Stark shift of carbonyl fluoride at 30 kV/cm

Treat carbonyl fluoride (SMILES O=C(F)F) as a rigid rotor with principal axes a, b and c, ignoring nuclear spin. Its calculated dipole (B3LYP/def2-TZVPPD) is 1.03 D along the a axis. With no angular momentum about the field, a state is a function of the field's direction n = (x, y, z) in the frame (a, b, c). In GHz, with its rounded rotational constants, a coupling of 0.5034 per D·kV/cm and L = −i n×∇ on the unit sphere,

H = 11.73 L_x² + 11.72 L_y² + 5.862 L_z² − 15.6x.

Bound its lowest eigenvalue E, and how well 30 kV/cm orients the dipole. All claims are about this model, not about experiment.

Bounds, including derived ones and any figure marked "at least", are rounded outwards (lower ones down, upper ones up). Gaps and percentages come from the printed bounds.

The field term alone gives E ≥ −15.6. To use the kinetic energy, take Barta's bound E ≥ min Hψ/ψ with ψ = exp(k·n). The linear part of this local energy is (17.582k_x − 15.6)x, when k_y = k_z = 0, and the rest is −11.73(n×k)_x² − 11.72(n×k)_y² − 5.862(n×k)_z². Cancelling the linear part, with k ≈ (0.887, 0, 0), proves E ≥ −9.23. The better choice k = (0.6, 0, 0) has

Hψ/ψ ≈ −5.051x − 2.11y² − 4.219z².

Add 4.22(x² + y² + z² − 1), which is zero, and complete the squares:

4.22(x − 0.5984)² + 2.11y² + 0.0008z² − 5.731.

Done in exact fractions, this gives E ≥ −5.74.

From above, k = (0.77, 0, 0) has |⟨n⟩| = coth 2|k| − 1/(2|k|) = 0.446996, with |k| = 0.770000, and energy (0.446996/0.770000)(8.791·0.77² − 15.6·0.77). Hence E ≤ −3.947.

For a convergent ladder, keep the spherical harmonics up to J, and within the rest replace the field term by its minimum, −15.6. That lowers H and leaves only shell J + 1 coupled; higher shells lie above 5.862(J + 2)(J + 3) − 15.6. At J = 0 the coupled levels solve E = −15.6²/[3(1.98 − E)], the rest of shell 1 lies at 1.99 and 7.85, and the bound is the least of all these.

J | lower | Ritz (upper) | gap/|E| | time
0 | −8.1 | 0 | 203% | 5 ms
1 | −4.06 | −3.79 | 6.8% | 6 ms
2 | −3.9819 | −3.9791 | 0.070% | 5 ms
3 | −3.9814026 | −3.9813928 | 0.00025% | 7 ms
4 | −3.9814016 | −3.9814015 | 2.5×10⁻⁶% | 7 ms

So the exponentials miss E by 44% from below and 0.86% from above, and the ladder passes them at J = 1 and J = 2. Second-order perturbation theory, −(15.6²/17.582)/3 = −4.614, is too low by at least 0.63. Harmonic libration about the field, with quanta 13.52 and 19.12, gives half their sum less 15.6, or 0.72, too high by at least 4.7.

E is concave in the field, and its slope against the relative field is −15.6⟨cos⟩, for the angle between dipole and field. At 29.7 and 30.3 kV/cm it is at least −3.91133 and −4.0519, against at most −3.9814 midway. So (−3.91133 + 3.9814)/0.01 ≤ 15.6⟨cos⟩ ≤ (−3.9814 + 4.0519)/0.01, and for carbonyl fluoride ⟨cos⟩ lies in [0.4491, 0.4520]. The next eigenvalue of this H, 17.582 above E without a field, lies in [15.97826, 15.97827] by the last row's matrices, which is 19.9596 to 19.9597 above it.

Gaps and ratios use the printed bounds unless stated. Intermediate decimals and uncertified values are each rounded from full precision. The comparisons with E use the table's best bounds, which are tighter than the worked exponentials'.